Two-dimensional BeB⁸⁺ at a bond length of 1, odd in x: bounding the mean inverse distance from the nucleus of charge 5 from both sides by a moment bootstrap

An electron moves in the xz plane around two fixed nuclei on the z axis: A, of charge 5, at z = −0.5, and B, of charge 4, at z = 0.5. The boron nucleus is A, not B. The electron's distances are a from A and b from B. E is the lowest level that is odd in x. In atomic units, without the constant Coulomb energy between A and B,
  H = −∇²/2 + V, with V = −5/a − 4/b.
Take it as known from a trial state that E ≤ −9.74604. The trial state's other means are not bounds, however. The task is to bound the mean inverse distance from the nucleus of charge 5 in the exact state, without a basis set.

Use the elliptic coordinates λ = a + b and μ = a − b, and let p = λ² − μ², so that λ ≥ 1, −1 ≤ μ ≤ 1 and V = 2μ/p − 18λ/p. The lowest state is unique and has no nodes beyond those that its symmetry forces, so it is χ times a function of λ and μ, where χ = x. As ∇²χ = 0, ∇²(χf) = χΔf, where Δf = ∇²f + 2∇χ·∇f/χ. Then
  |∇λ|² = 4(λ² − 1)/p, |∇μ|² = 4(1 − μ²)/p, ∇λ·∇μ = 0, Δλ = 12λ/p, Δμ = −12μ/p.
The quantity to bound is the mean of O = 2λ/p − 2μ/p. In the trial state, which comes from a large variational calculation, this mean is about 2.04 (computed).

Let ψ be the lowest state, ⟨X⟩ the mean of X with weight |ψ|², and g = ∇ ln(ψ/χ). For any function f, ⟨f(H − E)⟩ = 0, which after integrating by parts reads
  ⟨f|g|²/2 + f(V − E) − Δf/4⟩ = 0.
For any vector field Y, integrating by parts gives
  ⟨Y·g + div Y/2⟩ = 0,
where div includes the weight |χ|², so that div(h∇v) = ∇h·∇v + hΔv. Here Y and ∇f must stay bounded near the charges, have no jumps, and grow at most like a power, so that no boundary term is left. The bootstrap keeps a few of these identities, forgets that they come from a wave function, and allows any probability distribution of the configuration and of g that satisfies them. The bound is the most extreme mean of any allowed distribution. An identity that this distribution already satisfies can't improve it alone. One that it violates may not either, if other distributions tie with it. To prove a bound, add the identities with multipliers, so that f and Y become sums. Completing the square in g gives
  ⟨f(V − E) − Δf/4 + div Y/2 − |Y|²/(2f)⟩ ≤ 0, provided that f ≥ 0.
As f ≥ 0, this stays true with E raised to −9.74604. Call the function in these brackets U. Then if O + U ≥ C everywhere, ⟨O⟩ ≥ C, and if O − U ≤ C everywhere, ⟨O⟩ ≤ C. “Proved” means that this was verified rigorously for all configurations by Bernstein subdivision. Proved bounds are rounded outwards. Limits are for ε → 0⁺, and a vanishing probability can still add to a mean that is large there. The distributions are rounded, so they meet even the kept identities only to within about 3% of their terms.

Each round scans a list of 26 simple identities for single additions, taking each f with its matching Y. It also looks for groups, by adding all the identities up to some degree and, if they gain, dropping the least useful in turn. It sets aside additions that gain too little, are numerically doubtful, or would bring more than 6 new identities or 14 in all. Of the rest it keeps the one with the largest estimate of ln(old gap/new gap)/(n + 1), even if another has a better bound. Here n is the number of identities added, and the gap is to the trial state's mean of O. Any other additions shown are picked afterwards, and only if their bounds are worse and don't nearly tie. The tests on the distributions also come afterwards, and play no part in the choice.

First the lower bound. Start with (1) and (2):
  (1) f = 1: ⟨|g|²⟩/2 + 2⟨μ/p⟩ − 18⟨λ/p⟩ − E = 0.
  (2) Y = ∇λ: ⟨∇λ·g⟩ + 6⟨λ/p⟩ = 0.
These alone give nothing beyond the range of O itself (computed).

Round 1. Some of the candidate identities:
  (3) f = λμ: ⟨λμ|g|²⟩/2 + 2⟨λμ²/p⟩ − 18⟨λ²μ/p⟩ − E⟨λμ⟩ = 0.
  (4) Y = λμ∇λ: ⟨λμ∇λ·g⟩ + 8⟨λ²μ/p⟩ − 2⟨μ/p⟩ = 0.
  (5) Y = μ∇μ: ⟨μ∇μ·g⟩ + 2⟨1/p⟩ − 8⟨μ²/p⟩ = 0.
  (6) f = μ: ⟨μ|g|²⟩/2 + 3⟨μ/p⟩ − 18⟨λμ/p⟩ + 2⟨μ²/p⟩ − E⟨μ⟩ = 0.
  (7) Y = μ∇λ: ⟨μ∇λ·g⟩ + 6⟨λμ/p⟩ = 0.
  (8) Y = ∇μ: ⟨∇μ·g⟩ − 6⟨μ/p⟩ = 0.
Adding identities to those kept so far would give (computed):
  (3) and (4): no gain (meaning under about 1% of what is left to gain)
  (5): ⟨O⟩ ≥ 1.55
  (6) and (7): no gain
  (8): ⟨O⟩ ≥ 1.24
Keep (5). With f = 1 and Y = 1.8∇λ − 1.1μ∇μ, ⟨O⟩ ≥ 1.54 is proved.
The allowed distribution with the smallest ⟨O⟩ is about this one (computed), which no wave function has:
  probability 0.54 at λ = 1.5, μ = 0.62 (0.44 from B), with g = −1.8∇λ + 0.682∇μ
  probability 0.46 at λ = 1.5, μ = −0.61 (0.45 from A), with g = −1.8∇λ − 0.671∇μ

Round 2. Some of the candidate identities, tested on this distribution with E = −9.74604:
  (8) as above.
    Here the left side is 0.073 − 0.180 ≈ −0.107.
  (6) as above.
    Here the left side is 0.262 + 0.090 − 0.811 + 0.405 + 0.528 ≈ 0.474.
  (7) as above.
    Here the left side is −0.270 + 0.270 ≈ 0.000.
  (9) Y = μ²∇μ: ⟨μ²∇μ·g⟩ + 4⟨μ/p⟩ − 10⟨μ³/p⟩ = 0.
    Here the left side is 0.033 + 0.120 − 0.134 ≈ 0.019.
Adding identities to those kept so far would give (computed):
  (6) and (7): ⟨O⟩ ≥ 1.57
  (8): no gain
  (6), (7), (8) and (9): ⟨O⟩ ≥ 1.75
Keep (6), (7), (8) and (9). Leaving one of them out would give, for example (computed):
  (6), (7) and (8) alone: ⟨O⟩ ≥ 1.58
  (6), (8) and (9) alone: ⟨O⟩ ≥ 1.56
With f = 1.14 + 0.76μ and Y = (2.03 + 1.5μ)∇λ + (0.4 − μ − 0.9μ²)∇μ, ⟨O⟩ ≥ 1.74 is proved.
The allowed distribution with the smallest ⟨O⟩ is about this one (computed), which no wave function has:
  probability 0.61 at λ = 1.5, μ = −0.46 (0.52 from A), with g = −1.7∇λ − 0.847∇μ
  probability 0.26 at λ = 1.51, μ = 0.63 (0.44 from B), with g = −1.84∇λ + 0.36∇μ
  probability 0.13 at λ = 1.78, μ = −1 (on the axis, 0.39 from A), with g = −1.39∇λ − 1.32∇μ

Round 3. Some of the candidate identities, tested on this distribution with E = −9.74604:
  (10) f = λ: ⟨λ|g|²⟩/2 − 3⟨λ/p⟩ − 18⟨λ²/p⟩ + 2⟨λμ/p⟩ − E⟨λ⟩ = 0.
    Here the left side is 6.5 − 2.3 − 21.2 − 0.4 + 15.0 ≈ −2.4.
  (11) Y = λ∇λ: ⟨λ∇λ·g⟩ + 8⟨λ²/p⟩ − 2⟨1/p⟩ = 0.
    Here the left side is −7.07 + 9.42 − 0.99 ≈ 1.36.
  (12) Y = λ∇μ: ⟨λ∇μ·g⟩ − 6⟨λμ/p⟩ = 0.
    Here the left side is −1.02 + 1.09 ≈ 0.07.
  (13) f = μ²: ⟨μ²|g|²⟩/2 − 2⟨1/p⟩ + 8⟨μ²/p⟩ − 18⟨λμ²/p⟩ + 2⟨μ³/p⟩ − E⟨μ²⟩ = 0.
    Here the left side is 1.52 − 0.99 + 1.42 − 5.12 − 0.11 + 3.53 ≈ 0.25.
  (14) Y = μ²∇λ: ⟨μ²∇λ·g⟩ + 6⟨λμ²/p⟩ = 0.
    Here the left side is −1.78 + 1.71 ≈ −0.07.
Adding identities to those kept so far would give (computed):
  (10), (11) and (12): ⟨O⟩ ≥ 1.846
  (12): ⟨O⟩ ≥ 1.762
  (13) and (14): no gain
Keep (10), (11) and (12). Leaving one of them out would give, for example (computed):
  (10) and (12) alone: ⟨O⟩ ≥ 1.762
  (10) and (11) alone: ⟨O⟩ ≥ 1.799
With f = 0.753 + 0.24λ + 0.83μ and Y = (1.35 + 0.5λ + 1.6μ)∇λ + (−0.2 + 0.4λ − 0.97μ − μ²)∇μ, ⟨O⟩ ≥ 1.839 is proved.
The allowed distribution with the smallest ⟨O⟩ is about this one (computed), which no wave function has:
  probability 0.54 at λ = 1.32, μ = −0.41 (0.46 from A), with g = −1.86∇λ − 0.764∇μ
  probability 0.3 at λ = 1.59, μ = 0.66 (0.47 from B), with g = −1.9∇λ + 0.38∇μ
  probability 0.16 at λ = 2.64, μ = −1 (on the axis, 0.82 from A), with g = −1.92∇λ − 1.48∇μ
  probability 0.096ε at λ = 1, μ = ε − 1 (at A), with g = −1.53∇λ − 1.04∇μ

Round 4. Some of the candidate identities, tested on this distribution with E = −9.74604:
  (15) Y = λ²∇μ: ⟨λ²∇μ·g⟩ − 6⟨λ²μ/p⟩ = 0.
    Here the left side is −1.21 + 1.44 ≈ 0.23.
  (16) Y = λμ∇μ: ⟨λμ∇μ·g⟩ + 2⟨λ/p⟩ − 8⟨λμ²/p⟩ = 0.
    Here the left side is 0.60 + 1.60 − 2.35 ≈ −0.15.
Adding identities to those kept so far would give (computed):
  (15): ⟨O⟩ ≥ 1.884
  (16): ⟨O⟩ ≥ 1.918
Keep (16). With f = 0.646 + 0.37λ + 0.82μ and Y = (1.159 + 0.8λ + 1.7μ)∇λ + (0.863 − 0.3λ − 0.163μ − 0.6λμ − μ²)∇μ, ⟨O⟩ ≥ 1.912 is proved.

Now the upper bound. Start with (1) and (2).
With f = 0.28 and Y = 1.6∇λ, ⟨O⟩ ≤ 15.6 is proved.
The allowed distribution with the largest ⟨O⟩ is about this one (computed), which no wave function has:
  probability 1 at λ = 1/ε + 1, μ = 0 (far away, in the midplane), with g = −5.71∇λ
  probability 7.8ε at λ = 1, μ = ε − 1 (at A), with g = −5.71∇λ

Round 1. Some of the candidate identities, tested on this distribution with E = −9.74604:
  (13) as above.
    Here the left side is 0 − 7.8 + 31.2 − 70.2 − 7.8 + 0 ≈ −54.6.
  (14) as above.
    Here the left side is 0 + 23.4 ≈ 23.4.
  (5) as above.
    Here the left side is 0 + 7.8 − 31.2 ≈ −23.4.
  (7) as above.
    Here the left side is 0 − 23.4 ≈ −23.4.
  (8) as above.
    Here the left side is 0 + 23.4 ≈ 23.4.
Adding identities to those kept so far would give (computed):
  (13) and (14): ⟨O⟩ ≤ 8.5
  (5): ⟨O⟩ ≤ 3.5
  (7): no gain
  (8): ⟨O⟩ ≤ 6.7
Keep (5). With f = 0.48 and Y = 1.3∇λ − 1.2μ∇μ, ⟨O⟩ ≤ 3.54 is proved.
The allowed distribution with the largest ⟨O⟩ is about this one (computed), which no wave function has:
  probability 0.77 at λ = 1.32, μ = −0.75 (0.29 from A), with g = −2.71∇λ − 1.88∇μ
  probability 0.23 at λ = 1.29, μ = −0.75 (0.27 from A), with g = −2.71∇λ − 1.88∇μ

Round 2. Some of the candidate identities, tested on this distribution with E = −9.74604:
  (8) as above.
    Here the left side is −2.83 + 3.88 ≈ 1.05.
  (7) as above.
    Here the left side is 5.07 − 5.09 ≈ −0.02.
  (10) as above.
    Here the left side is 15.5 − 3.4 − 26.7 − 1.7 + 12.8 ≈ −3.5.
  (11) as above.
    Here the left side is −8.9 + 11.9 − 1.7 ≈ 1.3.
  (13) as above.
    Here the left side is 6.6 − 1.7 + 3.9 − 11.4 − 0.7 + 5.5 ≈ 2.2.
  (14) as above.
    Here the left side is −3.80 + 3.82 ≈ 0.02.
  (6) as above.
    Here the left side is −8.9 − 1.9 + 15.3 + 1.0 − 7.3 ≈ −1.8.
Adding identities to those kept so far would give (computed):
  (8): ⟨O⟩ ≤ 2.95
  (10) and (11): no gain
  (13) and (14): ⟨O⟩ ≤ 2.92
  (7): no gain
  (6), (7) and (8): ⟨O⟩ ≤ 2.33
Keep (6), (7) and (8). Leaving one of them out would give, for example (computed):
  (7) and (8) alone: ⟨O⟩ ≤ 2.95
  (6) and (8) alone: ⟨O⟩ ≤ 2.94
With f = 0.65 − 0.55μ and Y = (1.5 − 1.1μ)∇λ + (0.63 − 1.26μ)∇μ, ⟨O⟩ ≤ 2.35 is proved.
The allowed distribution with the largest ⟨O⟩ is about this one (computed), which no wave function has:
  probability 0.673 at λ = 1.41, μ = −0.72 (0.35 from A), with g = −2.19∇λ − 1.47∇μ
  probability 0.32 at λ = 1.32, μ = 0.4 (0.46 from B), with g = −2.47∇λ − 0.29∇μ
  probability 0.007 at λ = 6, μ = 1 (on the axis, 2.5 from B), with g = −4∇λ + 6.3∇μ

Round 3. Some of the candidate identities, tested on this distribution with E = −9.74604:
  (10) as above.
    Here the left side is 11.3 − 2.7 − 22.9 − 0.7 + 13.8 ≈ −1.2.
  (17) f = λ²: ⟨λ²|g|²⟩/2 + 2⟨1/p⟩ − 8⟨λ²/p⟩ − 18⟨λ³/p⟩ + 2⟨λ²μ/p⟩ − E⟨λ²⟩ = 0.
    Here the left side is 21.8 + 1.3 − 10.2 − 32.3 − 1.0 + 20.9 ≈ 0.5.
  (11) as above.
    Here the left side is −8.2 + 10.2 − 1.3 ≈ 0.7.
  (14) as above.
    Here the left side is −2.40 + 2.27 ≈ −0.13.
Adding identities to those kept so far would give (computed):
  (10) and (17): ⟨O⟩ ≤ 2.263
  (10) and (11): no gain
  (14): no gain
Keep (10) and (17). Leaving one of them out would give, for example (computed):
  (10) alone: no gain
  (17) alone: no gain
With f = 0.927 − 0.18λ − 0.55μ + 0.04λ² and Y = (1.67 − 1.1μ)∇λ + (0.64 − 1.4μ)∇μ, ⟨O⟩ ≤ 2.28 is proved.
The allowed distribution with the largest ⟨O⟩ is about this one (computed), which no wave function has:
  probability 0.36 at λ = 1.53, μ = −0.67 (0.43 from A), with g = −2.16∇λ − 1.42∇μ
  probability 0.2 at λ = 1.3, μ = −0.73 (0.29 from A), with g = −2.13∇λ − 1.43∇μ
  probability 0.16 at λ = 2.26, μ = 0.64 (0.81 from B), with g = −2.59∇λ + 0.69∇μ
  probability 0.15 at λ = 1.39, μ = −0.71 (0.34 from A), with g = −2.14∇λ − 1.43∇μ
  probability 0.13 at λ = 1, μ = 0.55 (between A and B, 0.23 from B), with g = −2.2∇λ + 0.27∇μ

Round 4. Some of the candidate identities, tested on this distribution with E = −9.74604:
  (15) as above.
    Here the left side is −2.33 + 2.65 ≈ 0.32.
  (13) as above.
    Here the left side is 3.35 − 1.38 + 2.41 − 7.41 − 0.24 + 4.37 ≈ 1.10.
  (14) as above.
    Here the left side is −2.55 + 2.47 ≈ −0.08.
  (18) Y = λ²∇λ: ⟨λ²∇λ·g⟩ + 10⟨λ³/p⟩ − 4⟨λ/p⟩ = 0.
    Here the left side is −15.9 + 19.2 − 3.7 ≈ −0.4.
  (12) as above.
    Here the left side is −1.66 + 1.87 ≈ 0.21.
  (3) as above.
    Here the left side is −2.56 + 0.82 + 7.95 − 3.94 ≈ 2.27.
  (4) as above.
    Here the left side is 1.95 − 3.54 + 0.41 ≈ −1.18.
Adding identities to those kept so far would give (computed):
  (15): ⟨O⟩ ≤ 2.260
  (13) and (14): ⟨O⟩ ≤ 2.171
  (18): ⟨O⟩ ≤ 2.251
  (12): ⟨O⟩ ≤ 2.254
  (3) and (4): ⟨O⟩ ≤ 2.208
Keep (13) and (14). Leaving one of them out would give, for example (computed):
  (14) alone: no gain
  (13) alone: ⟨O⟩ ≤ 2.251
With f = 1.908 − 0.27λ − 0.549μ + 0.05λ² + 0.27μ² and Y = (3.33 − 1.1μ + 0.6μ²)∇λ + (1.17 − 2.21μ)∇μ, ⟨O⟩ ≤ 2.177 is proved.

Together, 1.912 ≤ ⟨O⟩ ≤ 2.177.